A static Holstein distortion of the infinite-U Hubbard model on the dimerized chain at n = 3/4

Spin-½ electrons move on an infinite one-dimensional lattice with sites A, B, C and D in each cell, and the operators c are projected so that no site is doubly occupied. Each cell's bonds, with the far end's cell offset in brackets, are of two types:
  α (strong): A–B, C–D, with t = 1
  β (weak): B–C, D–A(1), with t = 0.7
Each site has two bonds.

  H = −Σ_bonds t T_ij,

with T_ij = Σ_σ (c†_iσ c_jσ + h.c.) and n_i = n_i↑ + n_i↓. There are n = 3/4 electrons per site, or 3 per cell, and e is the ground-state energy per site. A static distortion adds u n_i to H on A and B, and subtracts it on C and D, at an elastic cost Ku² per site, with |u| ≤ 4. For which K does the minimum of Φ = e(u) + Ku² provably lie at u ≠ 0, and where?

Bounds on e, Φ and |u| are rounded outwards (lower ones down, upper ones up), and the limits on K down. Gaps come from the printed numbers.

Lower bounds come from Anderson's argument. In a symmetry-averaged state equivalent terms have equal means, so one cell of H − μ Σ n_i has the same mean as any cluster operator h with the same total coefficient for each type of term. That mean is at least the lowest level of h over all particle numbers. All sites are equivalent. At u ≠ 0 only the symmetries that keep the distortion count, so some types split. The coefficients are optimized on the sites A0 B0 C0 D0 A1, and then on A0 B0 C0 D0 A1 B1 C1 D1 A2 B2, there with T_ij and S_i·S_j allowed on further pairs (S_i the spin at i), in 20 s a point. Sites are named by position, so B1 is site B of cell 1. Upper bounds are from matrix-product states of bond dimension up to 56. The gap between the two is given relative to the energy 0.3840 that the undistorted trial state gains over uncorrelated sites, filled at random. At u = 0 these have energy 0.

At u = 0, with sites numbered from 1 as listed, the coefficients on five sites, at μ = 1.19, round to
  h = −0.76 T_12 − 1.24 T_34 − 0.87 T_23 − 0.53 T_45 − 0.46 n_1 − 1.17 n_2 − 1.58 n_3 − 1.3 n_4 − 0.25 n_5.
With 0, 1, 2, … electrons the lowest levels are about 0.00, −3.01, −4.62, −5.176, −5.178, −4.76. The proved minimum gives e ≥ [−5.1783 + 1.19 × 3]/4 ≥ −0.4021. A separate certificate, not shown, has less rounded coefficients, and its own minimum over all particle numbers gives −0.4019.

At u = 2, the coefficients on five sites, at μ = 3.006, round to
  h = −T_12 − T_34 − 0.715 T_23 − 0.685 T_45 − 0.905 n_1 − 1.01 n_2 − 0.097 n_5 − 5.065 n_3 − 4.947 n_4.
The levels are about 0.00, −6.10, −10.25, −12.120, −12.120, −12.02. The proved minimum gives e ≥ [−12.1200 + 3.006 × 3]/4 = −0.7755.

The table's other lower bounds, including all those on 10 sites, come from separate certificates that are not shown. Unless stated otherwise, what follows uses the better lower bound in each row.
u | lower bound, 5 sites | lower bound, 10 sites | upper bound | gap
0 | −0.4019 | −0.3887 | −0.3840 | 1.2%
0.25 | −0.4150 | −0.4044 | – | –
0.5 | −0.4482 | −0.4419 | −0.4415 | 0.10%
1 | −0.5451 | −0.5429 | −0.5428 | 0.026%
1.5 | −0.6575 | −0.6566 | −0.6565 | 0.026%
2 | −0.7755 | −0.7750 | −0.7749 | 0.026%
2.5 | −0.8961 | −0.8958 | −0.8957 | 0.026%
3 | −1.0179 | −1.0177 | −1.0176 | 0.026%
4 | −1.2639 | −1.2638 | – | –

The lattice distorts if some trial state has Φ below the lower bound at u = 0:
  u = 0.5: (−0.3887 + 0.4415)/0.5² proves it for K < 0.211
  u = 1: (−0.3887 + 0.5428)/1² proves it for K < 0.154
  u = 1.5: (−0.3887 + 0.6565)/1.5² proves it for K < 0.119
  u = 2: (−0.3887 + 0.7749)/2² proves it for K < 0.096
  u = 2.5: (−0.3887 + 0.8957)/2.5² proves it for K < 0.081
  u = 3: (−0.3887 + 1.0176)/3² proves it for K < 0.069
So u ≠ 0 for every K < 0.211. The bound from five sites would reach K < 0.158. If the trial energy at u = 0 were exact, the limit would be 0.230.

A symmetry reverses u, and e is concave in u since H is linear in it. So between grid points e lies above the chords of the lower bounds. At K = 0.17 the best trial state has Φ ≤ −0.4415 + 0.17 × 0.5² ≤ −0.3990.
range of u | slope of the chord | Φ is at least | verdict
0 to 0.25 | −0.0628 | −0.3945 | excluded
0.25 to 0.5 | −0.15 | −0.4000 | possible
0.5 to 1 | −0.202 | −0.4010 | possible
1 to 1.5 | −0.2274 | −0.3729 | excluded
1.5 to 2 | −0.2368 | −0.2741 | excluded
2 to 2.5 | −0.2416 | −0.0950 | excluded
2.5 to 3 | −0.2438 | 0.1667 | excluded
3 to 4 | −0.2461 | 0.5123 | excluded
Solving for the crossings, and rounding outwards, leaves 0.36 ≤ |u| ≤ 0.7.

At K = 0.12, u = 1 gives Φ ≤ −0.4228, which leaves 0.68 ≤ |u| ≤ 1.01. At K = 0.3, u = 0 gives Φ ≤ −0.3840, which leaves |u| ≤ 0.33. At K = 1, u = 0 gives Φ ≤ −0.3840, which leaves |u| ≤ 0.11.